Borromean windows of AABC and its parts, in soft-core wells

Particles move in the three-dimensional continuum at zero total momentum, with H = Σkᵢpᵢ² + gΣxᵢⱼ v(rᵢⱼ), p = −i∇ and v(r) = 4 exp(−(r/0.3)²) − exp(−r²). Here k = ħ²/2m is 1 for A, 1/3 for B and 1/10 for C, and x is 0 for AA, 1 for AB, 0.7 for AC and 0.26 for BC. Like particles are bosons. For AAB, AAC, ABC and AABC, numbered as written, bound the critical g above which H has negative spectrum. Which can be bound while none of their parts is?

Bounds are rounded outwards (lower ones down, upper ones up), which can only narrow a proved window. The table's ratios come from the printed bounds, and are also rounded outwards.

Counting nodes at zero energy shows that p² + gv first binds at g₀ ∈ [3.2572, 3.2573]. So a pair binds at g₀(kᵢ + kⱼ)/x, which is in [4.342, 4.344] for AB, [5.118, 5.119] for AC and [5.428, 5.429] for BC.
If the kinetic energy T is at least Σaᵢⱼpᵢⱼ², with each pᵢⱼ conjugate to rᵢⱼ, then H ≥ 0 for g ≤ g₀ min(a/x). The naive shares (kᵢ + kⱼ)/(number of bodies − 1) drop each pair's overall motion, and Hall and Post's (kᵢ + kⱼ)(mᵢ + mⱼ)/Σm do not. Better still, take a simplex with squared edges Dᵢⱼ, put (Dⱼₗ − Dᵢₗ)/2Dᵢⱼ of each spectator's pₗ into pᵢⱼ, match T whenever pᵢ = −pⱼ and the rest vanish, and tune D until a is nearly proportional to x. Shares and their equations are exact rationals, used unrounded, and decimals of a/x are rounded down. In the other direction, a trial state has negative energy above g = ⟨T⟩/⟨−Σxv⟩.

AAB. For AB, the naive a/x = 2/3 gives 2.171, and Hall and Post's 16/15 gives 3.474. Edges D₁₂ = 61 and D₁₃ = 35 give p₁₂ = (p₁ − p₂)/2 and p₁₃ = (p₁ − p₃)/2 − (13/35)p₂. Matching needs
a₁₂ + 1.5188 a₁₃ ≈ 2
(1/4) a₁₂ + 1.0165 a₁₃ ≈ 1.333
so T ≈ 0.01260 p₁₂² + 1.309 (p₁₃² + p₂₃²). Now a/x ≥ 1.308, and nothing binds up to 4.260.

AAC. For AC, the naive a/x = 11/14 gives 2.559, and Hall and Post's 1.440 gives 4.690. Edges D₁₂ = 61 and D₁₃ = 32 give p₁₂ = (p₁ − p₂)/2 and p₁₃ = (p₁ − p₃)/2 − (29/64)p₂. Matching needs
a₁₂ + 1.8169 a₁₃ ≈ 2
(1/4) a₁₂ + 1.0022 a₁₃ ≈ 1.1
so T ≈ 0.01060 p₁₂² + 1.095 (p₁₃² + p₂₃²). Now a/x ≥ 1.564, and nothing binds up to 5.094.

ABC. For AB, AC and BC, the naive a/x = (2/3, 11/14, 5/6) gives 2.171, and Hall and Post's (8/21, 1.234, 65/42) gives only 1.240. Edges D₁₂ = 43, D₁₃ = 40 and D₂₃ = 28 give p₁₂ = (p₁ − p₂)/2 − (6/43)p₃, p₁₃ = (p₁ − p₃)/2 − (3/16)p₂ and p₂₃ = (p₂ − p₃)/2 − (3/56)p₁. Matching needs
a₁₂ + 0.4727 a₁₃ + 0.3064 a₂₃ ≈ 1.333
0.4090 a₁₂ + a₁₃ + 0.1993 a₂₃ ≈ 1.1
0.1299 a₁₂ + 0.0977 a₁₃ + a₂₃ ≈ 0.4333
so T ≈ 0.9437 p₁₂² + 0.6650 p₁₃² + 0.2458 p₂₃². Now a/x ≥ (0.9436, 0.9500, 0.9452), and nothing binds up to 3.073.

AABC. For AB, AC and BC, the naive a/x = (4/9, 11/21, 5/9) gives 1.447, and Hall and Post's (16/45, 1.152, 13/9) gives only 1.158. Edges D₁₂ = 155, D₁₃ = 97, D₁₄ = 90 and D₃₄ = 49 give p₁₂ = (p₁ − p₂)/2, p₁₃ = (p₁ − p₃)/2 − (29/97)p₂ − (41/194)p₄, p₁₄ = (p₁ − p₄)/2 − (13/36)p₂ − (4/15)p₃ and p₃₄ = (p₃ − p₄)/2 − (1/14)(p₁ + p₂). Matching needs
a₁₂ + 1.2767 a₁₃ + 1.4830 a₁₄ ≈ 2
(1/4) a₁₂ + 1.0404 a₁₃ + 0.5967 a₁₄ + (16/49) a₃₄ ≈ 1.333
(1/4) a₁₂ + 0.5137 a₁₃ + 1.0193 a₁₄ + (9/49) a₃₄ ≈ 1.1
0.1666 a₁₃ + 0.1089 a₁₄ + a₃₄ ≈ 0.4333
so T ≈ 0.001764 p₁₂² + 0.8656 (p₁₃² + p₂₃²) + 0.6023 (p₁₄² + p₂₄²) + 0.2235 p₃₄². Now a/x ≥ (0.8655, 0.8603, 0.8596), and nothing binds up to 2.799.

Sums of correlated Gaussians (their number and time in brackets) give upper bounds. A cluster also has negative spectrum once any part of it does, which gives the better upper bound 4.344 for AAB (from AB) and 5.119 for AAC (from AC). The last column is the critical g relative to the g at which one of the cluster's pairs first binds, so it is at most 1.
cluster | critical g ≥ | ≤, small basis | ≤, large basis | ratio
AAB | 4.260 | 4.426 (8, 0.2 s) | 4.347 (32, 1.5 s) | [0.980, 1.000]
AAC | 5.094 | 5.216 (8, 0.2 s) | 5.125 (32, 1.0 s) | [0.995, 1.000]
ABC | 3.073 | 3.757 (8, 0.1 s) | 3.678 (32, 0.8 s) | [0.707, 0.848]
AABC | 2.799 | 3.451 (10, 0.3 s) | 3.413 (48, 6.0 s) | [0.644, 0.787]
For AAB no window below the pair's 4.342 is proved. For AAC no window below the pair's 5.118 is proved. ABC is bound with no bound part for 3.678 < g ≤ 4.342. AABC has negative spectrum before any pair does, but ABC is only excluded up to 3.073, so which of them binds first is undecided.